Ising model on the simple cubic lattice, with J₁, J₄ and h

The infinite simple cubic lattice consists of the integer points (x, y, z), with metric R² = x² + y² + z². Each site has a spin σ = ±1, and H = Σ J σᵢσⱼ − Σ h σᵢ, counting each pair once, with couplings labelled by symmetry class.

class | R² | example | pairs per site
1 | 1 | (0,0,0) to (1,0,0) | 3
4 | 4 | (0,0,0) to (2,0,0) | 3

Bound the ground-state energy per site, E₀, for (J₁, J₄, h) = (2, 1, 2), (4, 1, 1), (2, 2, 1) and (−2, 1, 1).

With spatial averages M = ⟨σ⟩ and C = ⟨σᵢσⱼ⟩, the energy per site is E = 3J₁C₁ + 3J₄C₄ − hM. An inequality that holds in every state of a small cluster can be averaged over all the cluster's symmetry images. That makes it a linear constraint on these moments in any configuration, periodic or not. Below, a, b, c, … are the values on a cluster's sites, in order, and brackets give the classes of their pairs. Each step adds a constraint that the last optimum violates, and minimizes E again. The steps were picked from a wider search, with the final certificate known.

For (2, 1, 2), E = −2M + 6C₁ + 3C₄. Term by term, E ≥ −11 at the moments (M, C₁, C₄) = (1, −1, −1).
On the pair a (0,0,0), b (2,0,0) [in class 4], L₁ = ⟨(1−a)(1−b)⟩ = 1 − 2M + C₄ ≥ 0. It was −2 at the last optimum; now linear programming gives E ≥ −9 at (0, −1, −1).
On the straight row a (0,0,0), b (1,0,0), c (2,0,0) [ab, bc in class 1; ac in 4], ⟨(a+b+c)²⟩ = 3 + 4C₁ + 2C₄ ≥ 1, as the sum is odd, so L₂ = 1 + 2C₁ + C₄ ≥ 0. It was −2; now E ≥ −5 at (1, −1, 1).
On (0,0,0), (1,0,0) [in class 1], L₃ = ⟨(1−a)(1−b)⟩ = 1 − 2M + C₁ ≥ 0. It was −2; now E ≥ −11/3 at (1/3, −1/3, −1/3).
The certificate is E + 11/3 = (1/3)L₁ + (8/3)L₂ + (2/3)L₃, in which no term is negative. From above, a search of periodic cells suggests σ = −1 only where x + y − z ≡ 0 mod 3 (3-site cell). Per cell 6 of 9 and 6 of 9 pairs are antiparallel, which matches the optimum, so E₀ = −11/3.
Relative to the ordering energy (a uniformly random configuration’s energy minus this one’s), 11/3, the gap went 200%, 145%, 36%, 0, and dropping one constraint reopens it to 9.1% (L₁), 145% (L₂) or 36% (L₃). The simpler choice of σ = −1 only where x + y + z ≡ 0 mod 2 (2-site cell, rock-salt order) has moments (0, −1, 1), so the certificate's nonzero term is L₁ = 2, and it lies (1/3)·2 = 2/3 above the lower bound.

For (4, 1, 1), E = −M + 12C₁ + 3C₄. With L₁ to L₃, E ≥ −9 at (0, −1, 1).
The certificate is E + 9 = 3L₂ + (1/2)L₃ + (11/2)(1 + C₁). Take σ = −1 only where x + y + z ≡ 0 mod 2 (2-site cell, rock-salt order). Per cell 6 of 6 and 0 of 6 pairs are antiparallel, which matches the optimum, so E₀ = −9.
Relative to the ordering energy, 9, dropping one constraint reopens the gap to 67% (L₂) or 11% (L₃). As C₄ = 1 + L₂ − 2(1 + C₁), and C₄ ≤ 1 always, any configuration within ε of E₀ has 1 − (4/11)ε ≤ C₄ ≤ 1.

For (2, 2, 1), E = −M + 6C₁ + 6C₄. With L₁ to L₃, E ≥ −6 at (0, 0, −1).
The certificate is E + 6 = (1/2)L₁ + 3L₂ + (5/2)(1 + C₄). Take σ = −1 only where x + y − z ≡ 0, 1 mod 4 (4-site cell). Per cell 6 of 12 and 12 of 12 pairs are antiparallel, which matches the optimum, so E₀ = −6.
Relative to the ordering energy, 6, dropping one constraint reopens the gap to 8.3% (L₁) or 100% (L₂). For general couplings the multipliers are h/2 on L₁, 3J₁/2 on L₂ and (6J₄ − 3J₁ − h)/2 on (1 + C₄). Varying h alone, the proof holds for 0 ≤ h ≤ 6. Above 6 the structure is beaten by σ = −1 only where x + y − z ≡ 0 mod 3 (3-site cell), with moments (1/3, −1/3, −1/3).

For (−2, 1, 1), E = −M − 6C₁ + 3C₄. With L₁ to L₃, E ≥ −9 at (0, 1, −1).
On the sites of L₂, (a−b+c)² ≥ 1 gives L₄ = 1 − 2C₁ + C₄ ≥ 0. It was −2; now E ≥ −4 at (1, 1, 1).
The certificate is E + 4 = (1/2)L₁ + (5/2)L₄ + (1 − C₁). Take σ = +1 everywhere. Per cell 0 of 3 and 0 of 3 pairs are antiparallel, which matches the optimum, so E₀ = −4.
Relative to the ordering energy, 4, the gap went 125%, 0, and dropping one constraint reopens it to 125% (L₄). Dropping just L₁ costs nothing. For general couplings the multipliers are h/2 on L₁, (6J₄ − h)/2 on L₄ and h − 3J₁ − 6J₄ on (1 − C₁). Varying h alone, the proof holds for 0 ≤ h ≤ 6.

The searches whose results were kept took 0.6 s.